Cutting planes from counting electrons and coupling spins: one C–N π bond and two lone pairs of the singlet [CH]N=CO

The singlet C₂H₃NO (SMILES [CH]N=CO, with its heavy atoms numbered from the left). Bond lengths in Å: C1–N 1.22. We keep 6 electrons in 6 localized RHF/6-31G* orbitals, and freeze the other 24. Filled in the mean field: 1 = p(O), 2 = π(C1–N), 3 = sp(C1). Empty: 4 = π*(C1–N), 5 = outer sp(C1), 6 = outer p(O). Outer orbitals lie beyond the valence shells.

H = Σ h_pq E_pq + ½ Σ (pq|rs)(E_pq E_rs − δ_qr E_ps), where E_pq = a_p†a_q + b_p†b_q, and a and b annihilate up and down electrons. Our bounds are for this finite model, defined by these rounded integrals, with h_pq = h_qp, (pq|rs) = (qp|rs) = (rs|pq) and all others zero. Repulsion integrals under 3 were replaced by their mean field. All energies are in millihartree.
h11 = −2050, h22 = −2238, h33 = −2035, h44 = −1848, h55 = −1001, h66 = −658, h12 = −2, h13 = −30, h14 = −3, h15 = −25, h16 = 214, h23 = −1, h24 = 22, h26 = 4, h34 = −7, h35 = 260, h36 = 12, h45 = −2, h46 = −2, h56 = −27
(11|11) = 737, (11|22) = 217, (11|33) = 162, (11|44) = 178, (11|55) = 149, (11|66) = 626, (22|22) = 566, (22|33) = 362, (22|44) = 469, (22|55) = 318, (22|66) = 206, (33|33) = 592, (33|44) = 488, (33|55) = 530, (33|66) = 157, (44|44) = 552, (44|55) = 436, (44|66) = 170, (55|55) = 511, (55|66) = 145, (66|66) = 570
(16|16) = 142, (23|23) = 13, (24|24) = 114, (25|25) = 4, (34|34) = 55, (35|35) = 111, (45|45) = 18, (56|56) = 5
(11|13) = −7, (11|14) = 3, (11|15) = 21, (11|16) = −184, (11|24) = −33, (11|34) = 3, (11|35) = −9, (11|36) = 9, (11|56) = −41, (22|13) = 7, (22|16) = −10, (22|24) = −89, (22|26) = −4, (22|35) = −54, (22|36) = −8, (22|46) = 3, (22|56) = 9, (33|13) = −8, (33|15) = 3, (33|16) = −5, (33|24) = 79, (33|35) = −134, (33|36) = −8, (33|56) = 27, (44|15) = 3, (44|16) = −7, (44|24) = 40, (44|26) = −3, (44|35) = −111, (44|36) = −9, (44|56) = 20, (55|13) = −9, (55|15) = 3, (55|16) = −4, (55|24) = 75, (55|35) = −108, (55|36) = −6, (55|56) = 27, (66|13) = −6, (66|14) = 3, (66|15) = 17, (66|16) = −140, (66|24) = −29, (66|34) = 3, (66|35) = −8, (66|36) = 7, (66|56) = −36
(13|16) = 6, (13|24) = −6, (13|35) = 3, (15|16) = −14, (15|35) = −4, (16|24) = 4, (16|36) = −5, (16|56) = 13, (23|34) = 23, (23|45) = −6, (24|35) = −34, (24|56) = 7, (25|34) = −4, (25|45) = 7, (34|45) = −14, (35|36) = 7, (35|56) = −6

How far can a lower bound on the energy E of the lowest singlet be raised by linear inequalities that can be derived by hand, with no new matrix conditions? The variational 2-RDM (two-electron reduced density matrix) lower bound, or bootstrap, is a semidefinite program. Its unknowns are the one- and two-body moments (expectation values), and it minimizes ⟨H⟩ under conditions that the true state meets. The moments that it finds, the minimizer, need not be those of any state. They can be taken real, and averaged over spin rotations. We start with the sum rules ⟨N⟩ = 6, ⟨E_pq N⟩ = 6⟨E_pq⟩ and ⟨S²⟩ = 0, and with ⟨O†O⟩ ≥ 0 for every O that removes two electrons (the P condition), adds two (Q) or moves one (G). At each step we try several further conditions, and keep the cheapest that gains at least half as much as the best.

For orbital 1, say, α1 = a1†a1, β1 = b1†b1, α1′ = 1 − α1, n1 = E11, m1 = 2 − n1, S1 is its spin, and z1 and s1 project on zero and single occupation. A configuration lists the number of electrons in each orbital. The upper bound comes from a trial state, here the lowest singlet eigenvector, at −7847.509. Its main configurations, with their weights rounded down, are 222000 97.2%, 202200 1.2%, 220200 0.61%, 220020 0.35%, 022002 0.30%, 211110 0.14%. Numbers are computed in floating point unless they are called proved. Proved bounds are rounded outwards. Unproved energies and gains can be off by 1 in their last digit, as we round them so that they add up. Working uses the printed numbers, an expectation value given without working uses the unrounded moments, and a 0 may be a small number rounded.

Step 1. P, Q and G give −7848.313, which leaves a gap of 0.804. We show a few of the moments, rounded, in units of 10⁻⁴. We mostly pick ones that differ a lot from the trial state's, or that a test below depends on.
moment | meaning | trial state | minimizer
z3 | sp(C1) empty | 99 | 101
m1n4 | holes in p(O) times electrons in π*(C1–N) | 3 | 73
m1n6 | holes in p(O) times electrons in outer p(O) | 125 | 126
n4n6 | electrons in π*(C1–N) times electrons in outer p(O) | 3 | 118
S2·S3 | spin correlation of π(C1–N) and sp(C1) | −3 | −6
S3·S4 | spin correlation of sp(C1) and π*(C1–N) | 2 | 9
E42² | a pair from π(C1–N) to π*(C1–N) | −2204 | −2279
Against the trial state, the minimizer changes the terms of H that move no electrons by +1.09. Among the others, it saves most on moving a pair from π(C1–N) to π*(C1–N) (−0.85), then two electrons from π(C1–N) and sp(C1) to π*(C1–N) and outer sp(C1) (−0.35), then a pair from sp(C1) to outer sp(C1) (−0.33).
With K = n4 + n5 + n6 electrons excited, ⟨K(K − 1)⟩/⟨K⟩ would be 1 for double excitations alone. It is 1.01 in the trial state and 1.50 in the minimizer, whose excitations come in larger bunches.

To find the numbered tests, we scan thousands of simple inequalities at the minimizer, and pick a few that it breaks, favouring short ones with a large estimated gain. For contrast, we sometimes add one that it meets.

(1) An orbital that is empty or doubly occupied acts as a spin ½ (Anderson's pseudospin), which adding a pair flips. W = ¼[(n2 − 1)(n3 − 1) + (E23² + E32²)] is a product of the pseudospins of π(C1–N) and sp(C1). It is ¼ or −¾ if neither is singly occupied, and otherwise 0. So W ≤ ¼(1 − s2).
⟨¼(1 − s2) − W⟩ = ⟨¼ m3 + ½ z2 − ¼ m2m3 − ½ E32²⟩ = ¼(213) + ½(134) − ¼(80) − ½(180) = 10.25, so it holds. The trial state gives 23.1.

(2) X = α1′ + α4 − α6 takes integer values, so X(X − 1) ≥ 0.
⟨½X(X − 1)⟩ = ⟨α6 + α1′α4 − α1′α6 − α4α6⟩ = 32 + 19 − 32 − 29 = −10, which is impossible. The trial state gives 0.3.

(3) W = S3·S5 − S3·S4 vanishes unless sp(C1) has an unpaired electron. If only orbital 5 has one too, W ≥ −¾, and if only 4 has, W ≥ −¼. If both have, W is 0 in the quartet and ±½√3 in the doublets. So, rounding down, W ≥ −⅞ s3.
⟨⅞ s3 + S3·S5 − S3·S4⟩ = ⅞(12) + (−11) − 9 = −9.5, which is impossible. The trial state gives 0.9.

(4) The spin of sp(C1) can't pair fully with π(C1–N) and outer sp(C1) at once. They have spin j ≤ 1, and its product with a spin ½ is at least −(j + 1)/2. So S3·(S2 + S5) ≥ −s3.
⟨s3 + S2·S3 + S3·S5⟩ = 12 + (−6) + (−11) = −5, which is impossible. The trial state gives 2.1. Mixing in 5/7.1 ≈ 70% of the trial state would repair it, so alone it can close at most that much of the gap.

A condition's cost is its number of Lagrange multipliers: one for an equation or inequality, and r(r + 1)/2 for each spin block with r rows, which makes 2034 for P, Q and G. Its gain is the rise in the bound when we add it and solve again.
condition | cost | gain
(2) alone | 1 | 0.278
(3) alone | 1 | 0.075
(4) alone | 1 | 0.052
(2), (3) and (4) | 3 | 0.337
(1) for every choice of orbitals | 30 | 0.000
(2) for every choice of orbitals | 60 | 0.279
(4) for every choice of orbitals | 60 | 0.055
(3) for every choice of orbitals | 120 | 0.077
We keep (2) alone, and the gap falls to 0.526.

Step 2. The unit is now 10⁻⁵.
moment | meaning | trial state | minimizer
m1n4 | holes in p(O) times electrons in π*(C1–N) | 28 | 831
m3n4 | holes in sp(C1) times electrons in π*(C1–N) | 2681 | 2978
n4n6 | electrons in π*(C1–N) times electrons in outer p(O) | 26 | 874
S3·S4 | spin correlation of sp(C1) and π*(C1–N) | 24 | 99
E42² | a pair from π(C1–N) to π*(C1–N) | −22039 | −22402
⟨K(K − 1)⟩/⟨K⟩ is 1.47, against 1.01 in the trial state.

(5) X = α4 + α5 − α3′ takes integer values, so X(X − 1) ≥ 0.
⟨½X(X − 1)⟩ = ⟨α3′ − α3′α4 − α3′α5 + α4α5⟩ = 1073 − 712 − 484 + 114 = −9, which is impossible. The trial state gives 2.5. So alone it can close at most 9/11.5 ≈ 78% of the gap.

(6) W = 2 S3·S5 − S3·S4 vanishes unless sp(C1) has an unpaired electron. If only orbital 5 has one too, W ≥ −3/2, and if only 4 has, W ≥ −¼. If both have, W is ¼ in the quartet and −¼ ± ½√7 in the doublets. So, rounding down, W ≥ −(13/8) s3.
⟨(13/8) s3 + 2 S3·S5 − S3·S4⟩ = (13/8)(148) + 2(−117) − 99 = −92.5, which is impossible. The trial state gives 21.8. So alone it can close at most 92.5/114.3 ≈ 81% of the gap.

(7) The spin of π*(C1–N) can couple to sp(C1) only while that holds one electron, and S3·S4 is −¾ in a singlet and ¼ in a triplet. So S3·S4 ≤ ¼ s3.
⟨¼ s3 − S3·S4⟩ = ¼(148) − 99 = −62, which is impossible. The trial state gives 17.8. So alone it can close at most 62/79.8 ≈ 78% of the gap.

condition | cost | gain
(5) alone | 1 | 0.024
(6) alone | 1 | 0.041
(7) alone | 1 | 0.037
(3) alone | 1 | 0.059
(5), (6) and (7) | 3 | 0.075
(5) for every choice of orbitals | 20 | 0.026
(7) for every choice of orbitals | 30 | 0.039
(6) for every choice of orbitals | 120 | 0.047
(3) for every choice of orbitals | 120 | 0.064
We keep (3) alone, and the gap falls to 0.467.

Step 3.
moment | meaning | trial state | minimizer
m1n4 | holes in p(O) times electrons in π*(C1–N) | 28 | 790
m2n6 | holes in π(C1–N) times electrons in outer p(O) | 18 | 296
n4n6 | electrons in π*(C1–N) times electrons in outer p(O) | 26 | 845
S1·S4 | spin correlation of p(O) and π*(C1–N) | 0 | −18
E42² | a pair from π(C1–N) to π*(C1–N) | −22039 | −22369
⟨K(K − 1)⟩/⟨K⟩ is 1.37, against 1.01 in the trial state.

(8) X = α1′ + β2′ − α6 takes integer values, so X(X − 1) ≥ 0.
⟨½X(X − 1)⟩ = ⟨α6 + α1′β2′ − α1′α6 − β2′α6⟩ = 320 + 51 − 316 − 78 = −23, which is impossible. The trial state gives 2.5.

(9) The spin of π*(C1–N) can couple to p(O) only while that holds one electron. So S1·S4 ≥ −¾ s1.
⟨¾ s1 + S1·S4⟩ = ¾(14) + (−18) = −7.5, which is impossible. The trial state gives 4.2. So alone it can close at most 7.5/11.7 ≈ 64% of the gap.

(10) W = 3 S1·S4 + S1·S5 vanishes unless p(O) has an unpaired electron. If only orbital 4 has one too, W ≥ −9/4, and if only 5 has, W ≥ −¾. If both have, W is 1 in the quartet and −1 ± ½√7 in the doublets. So, rounding down, W ≥ −(19/8) s1.
⟨(19/8) s1 + 3 S1·S4 + S1·S5⟩ = (19/8)(14) + 3(−18) + (−2) = −22.75, which is impossible. The trial state gives 13.2. So alone it can close at most 22.75/35.95 ≈ 63% of the gap.

A triangle inequality says that the probabilities of an occupation pattern on three spin orbitals and of its opposite have a nonnegative sum.
condition | cost | gain
(8) alone | 1 | 0.021
(9) alone | 1 | 0.001
(10) alone | 1 | 0.002
(8), (9) and (10) | 3 | 0.021
(5), (6) and (7) | 3 | 0.028
(9) for every choice of orbitals | 30 | 0.001
(8) for every choice of orbitals | 60 | 0.027
(10) for every choice of orbitals | 120 | 0.003
(6) for every choice of orbitals | 120 | 0.003
all triangle inequalities | 440 | 0.038
The last addition has cut the gain of (6) for every choice of orbitals from 0.047 to 0.003. We keep (8) alone, and the gap falls to 0.446.

Step 4.
moment | meaning | trial state | minimizer
z3 | sp(C1) empty | 986 | 997
m1n4 | holes in p(O) times electrons in π*(C1–N) | 28 | 932
m1n5 | holes in p(O) times electrons in outer sp(C1) | 20 | 91
n4n6 | electrons in π*(C1–N) times electrons in outer p(O) | 26 | 950
E42² | a pair from π(C1–N) to π*(C1–N) | −22039 | −22369
Against the trial state, the minimizer changes the terms of H that move no electrons by +0.97. Among the others, it saves most on moving a pair from π(C1–N) to π*(C1–N) (−0.38), then a pair from sp(C1) to outer sp(C1) (−0.32), then two electrons from π(C1–N) and sp(C1) to π*(C1–N) and outer sp(C1) (−0.21).
⟨K(K − 1)⟩/⟨K⟩ is 1.43, against 1.01 in the trial state.

(11) W = 2 S3·S5 + S2·S3 vanishes unless sp(C1) has an unpaired electron. If only orbital 5 has one too, W ≥ −3/2, and if only 2 has, W ≥ −¾. If both have, W is ¾ in the quartet and −¾ ± ½√3 in the doublets. So, rounding down, W ≥ −(13/8) s3.
⟨(13/8) s3 + 2 S3·S5 + S2·S3⟩ = (13/8)(162) + 2(−114) + (−46) = −10.75, which is impossible. The trial state gives 12.2. So alone it can close at most 10.75/22.95 ≈ 47% of the gap.

(12) X = α5 + α6 − α1′ takes integer values, so X(X − 1) ≥ 0.
⟨½X(X − 1)⟩ = ⟨α1′ − α1′α5 − α1′α6 + α5α6⟩ = 323 − 25 − 316 + 10 = −8, which is impossible. The trial state gives 0.4.

condition | cost | gain
(11) alone | 1 | 0.003
(12) alone | 1 | 0.002
(11) and (12) | 2 | 0.004
(5), (6) and (7) | 3 | 0.014
(12) for every choice of orbitals | 20 | 0.016
(11) for every choice of orbitals | 120 | 0.003
all triangle inequalities | 440 | 0.017
We keep (5), (6) and (7), and the gap falls to 0.432.

One more scan finds no promising inequality that differs much from the earlier tests, so we stop.

Erdahl's T1 condition is ⟨O†O + OO†⟩ ≥ 0 for any sum O of products of three annihilators. The three-body terms cancel. T2 is like T1, but for products of a creator followed by two annihilators. T2′ extends T2 by letting each of its two squares add its own single annihilators, on any of the same orbitals, to O.
These four additions cost 6, and close 46% of the gap. Leaving out each addition in turn would lose 0.000, 0.010, 0.007 and 0.014. So (2) could now be dropped. For comparison, P, Q and G would leave 0.075 with all of T1 at a cost of 2695, or 0.001 with all of T2′ at a cost of 30201. On top of all of T2′, our inequalities would add next to nothing.

For the conditions that we kept, the Lagrange multipliers write H as a constant plus terms with nonnegative expectation values (a sum-of-squares certificate, too long to print). Rounding them and the trial state, checking in exact arithmetic and rounding the result outwards proves −7847.941 ≤ E ≤ −7847.508.
Evaluating the certificate in the trial state shows where the remaining gap is, rounded so as to add up: 0.024 in P, 0.075 in Q, 0.310 in G, 0.011 in (3), 0.003 in (8) and 0.009 in (5), (6) and (7). The other condition has under 0.001.